Limits on short-range order in an alloy on the oblique lattice

The infinite oblique lattice consists of the integer points (x, y), with metric R² = 3x² + 2xy + 4y². A fraction θ of the sites hold solute atoms (n = 1), and the rest host atoms (n = 0). Each symmetry class of pairs has a mean P = ⟨nᵢnⱼ⟩ and a Warren–Cowley parameter α = (P − θ²)/(θ − θ²).

class | R² | example | pairs per site
1 | 3 | (0,0) to (1,0) | 1
2 | 4 | (0,0) to (0,1) | 1
3 | 5 | (1,0) to (0,1) | 1
6 | 15 | (1,0) to (0,2) | 1

Bound α₆ from both sides, over all arrangements with (θ, α₁, α₂, α₃) = (1/5, 0.3, 0.1, −0.15), (1/4, 0.75, 0.8, 0.75), (1/4, −0.15, −0.2, 0.8), (1/2, −0.1, −0.6, −0.2) or (1/5, 0.3, −0.25, −0.25).

An inequality that holds in every state of a small cluster can be averaged over all the cluster's symmetry images. That makes it a linear constraint on the moments (θ, P₁, P₂, P₃, P₆) in any configuration, periodic or not. Below, a, b, c, … are the values on a cluster's sites, in order, and brackets give the classes of their pairs. Coexisting domains of periodic structures attain any weighted mean of their moments.

For (1/5, 0.3, 0.1, −0.15), P = (1 + 4α)/25.
Trivially P₁ ≥ 0, so α₁ ≥ −1/4. Let I be the pure host, with moments (0, 0, 0, 0, 0). Let II be solute atoms only where x − y ≡ 0 mod 4 (4-site cell), with moments (1/4, 0, 0, 0, 0). The mixture (1/5) I + (4/5) II attains it.
On the pair a (0,0), b (1,0) [in class 1], L₁ = ⟨b(1−a)⟩ = θ − P₁ ≥ 0.
P₁ = θ − L₁ ≤ 1/5, so α₁ ≤ 1. Let III be the pure solute, with moments (1, 1, 1, 1, 1). The mixture (4/5) I + (1/5) III attains it.

Now fix α₁ = 0.3, so that P₁ = 11/125.
Trivially P₂ ≥ 0, so α₂ ≥ −1/4. Let IV be solute atoms only where y ≡ 0 mod 2 (2-site cell), with moments (1/2, 1/2, 0, 0, 1/2). The mixture (47/125) I + (56/125) II + (22/125) IV attains it.
On (0,0), (0,1) [in class 2], L₂ = ⟨b(1−a)⟩ = θ − P₂ ≥ 0.
P₂ = θ − L₂ ≤ 1/5, so α₂ ≤ 1. Let V be solute atoms only where x ≡ 0 mod 2 (2-site cell), with moments (1/2, 0, 1/2, 0, 0). The mixture (86/125) I + (28/125) V + (11/125) III attains it.

Now fix α₂ = 0.1, so that P₁ = 11/125 and P₂ = 7/125.
Trivially P₃ ≥ 0, so α₃ ≥ −1/4. The mixture (61/125) I + (28/125) II + (14/125) V + (22/125) IV attains it.
On the triangle a (0,0), b (1,0), c (0,1) [ab in class 1; ac in 2; bc in 3], the integer N = a−b+c has ⟨N⟩ = θ and ⟨N²⟩ = 3θ − 2P₁ + 2P₂ − 2P₃, so N(N−1) ≥ 0 gives L₃ = θ − P₁ + P₂ − P₃ ≥ 0.
P₃ = θ − P₁ + P₂ − L₃ ≤ 21/125, so α₃ ≤ 4/5. Let VI be solute atoms only where x + y ≡ 0 mod 2 (2-site cell), with moments (1/2, 0, 0, 1/2, 0). The mixture (82/125) I + (28/125) VI + (8/125) IV + (7/125) III attains it.

Now fix α₃ = −0.15, so that P₁ = 11/125, P₂ = 7/125 and P₃ = 2/125.
Trivially P₆ ≥ 0, so α₆ ≥ −1/4. Let VII be solute atoms only where y ≡ 0 mod 3 (3-site cell), with moments (1/3, 1/3, 0, 0, 0). Let VIII be solute atoms only where y ≡ 0, 1 mod 4 (4-site cell), with moments (1/2, 1/2, 1/4, 1/4, 0). The mixture (2/5) I + (36/125) II + (21/125) VII + (2/25) V + (8/125) VIII attains it.
On (1,0), (0,1), (0,2) [bc in 2; ab in 3; ac in 6], (a+b−c)(a+b−c−1) ≥ 0 gives L₄ = θ − P₂ + P₃ − P₆ ≥ 0.
P₆ = θ − P₂ + P₃ − L₄ ≤ 4/25, so α₆ ≤ 3/4. Let IX be solute atoms only where x − y ≡ 0 mod 3 (3-site cell), with moments (1/3, 0, 0, 0, 1/3). Let X be solute atoms only where 2x + y ≡ 0, 1 mod 4 (4-site cell), with moments (1/2, 0, 1/4, 1/4, 1/2). The mixture (14/25) I + (3/25) IX + (8/125) X + (2/25) V + (22/125) IV attains it. These bounds on α₆ span 80% of a lone pair's range, −1/4 to 1.

For (1/4, 0.75, 0.8, 0.75), P = (1 + 3α)/16, so P₁ = 13/64, P₂ = 17/80 and P₃ = 13/64.
On the sites of L₄, (a−b+c)(a−b+c−1) ≥ 0 gives L₅ = θ − P₂ − P₃ + P₆ ≥ 0.
P₆ = P₂ + P₃ + L₅ − θ ≥ 53/320, so α₆ ≥ 11/20. The mixture (213/320) I + (3/80) VI + (9/160) V + (3/40) VIII + (53/320) III attains it.
P₆ = θ − P₂ + P₃ − L₄ ≤ 77/320, so α₆ ≤ 19/20. The mixture (219/320) I + (3/40) X + (3/160) V + (3/80) IV + (59/320) III attains it. These bounds on α₆ span 30% of a lone pair's range, −1/3 to 1. They rule out α₆ = 0.

For (1/4, −0.15, −0.2, 0.8), P = (1 + 3α)/16, so P₁ = 11/320, P₂ = 1/40 and P₃ = 17/80.
Trivially P₆ ≥ 0, so α₆ ≥ −1/3. The mixture (19/40) I + (1/20) II + (25/64) VI + (1/64) V + (11/160) VIII attains it.
On the sites of L₄, (b+c−a)(b+c−a−1) ≥ 0 gives L₆ = θ + P₂ − P₃ − P₆ ≥ 0.
P₆ = θ + P₂ − P₃ − L₆ ≤ 1/16, so α₆ ≤ 0. The mixture (327/640) I + (3/8) VI + (9/160) X + (3/64) IV + (7/640) III attains it. These bounds on α₆ span 25% of a lone pair's range, −1/3 to 1.

For (1/2, −0.1, −0.6, −0.2), P = (1 + α)/4, so P₁ = 9/40, P₂ = 1/10 and P₃ = 1/5.
On the sites of L₄, (a+b+c−1)(a+b+c−2) ≥ 0 gives L₇ = 1 − 3θ + P₂ + P₃ + P₆ ≥ 0.
P₆ = 3θ + L₇ − 1 − P₂ − P₃ ≥ 1/5, so α₆ ≥ −1/5. The mixture (3/8) VI + (7/40) V + (2/5) IV + (1/20) VIII attains it.
P₆ = θ + P₂ − P₃ − L₆ ≤ 2/5, so α₆ ≤ 3/5. The mixture (1/80) I + (1/5) VI + (7/20) X + (17/40) IV + (1/80) III attains it. These bounds on α₆ span 40% of a lone pair's range, −1 to 1.

For (1/5, 0.3, −0.25, −0.25), P = (1 + 4α)/25, so P₁ = 11/125, P₂ = 0 and P₃ = 0.
Trivially P₆ ≥ 0, so α₆ ≥ −1/4. The mixture (36/125) I + (56/125) II + (33/125) VII attains it.
P₆ = θ − P₂ + P₃ − L₄ ≤ 1/5, so α₆ ≤ 1. The mixture (61/125) I + (42/125) IX + (22/125) IV attains it. These bounds on α₆ span 100% of a lone pair's range, −1/4 to 1.

The searches whose results were kept took under 0.01 s, with candidate clusters and inequalities already listed.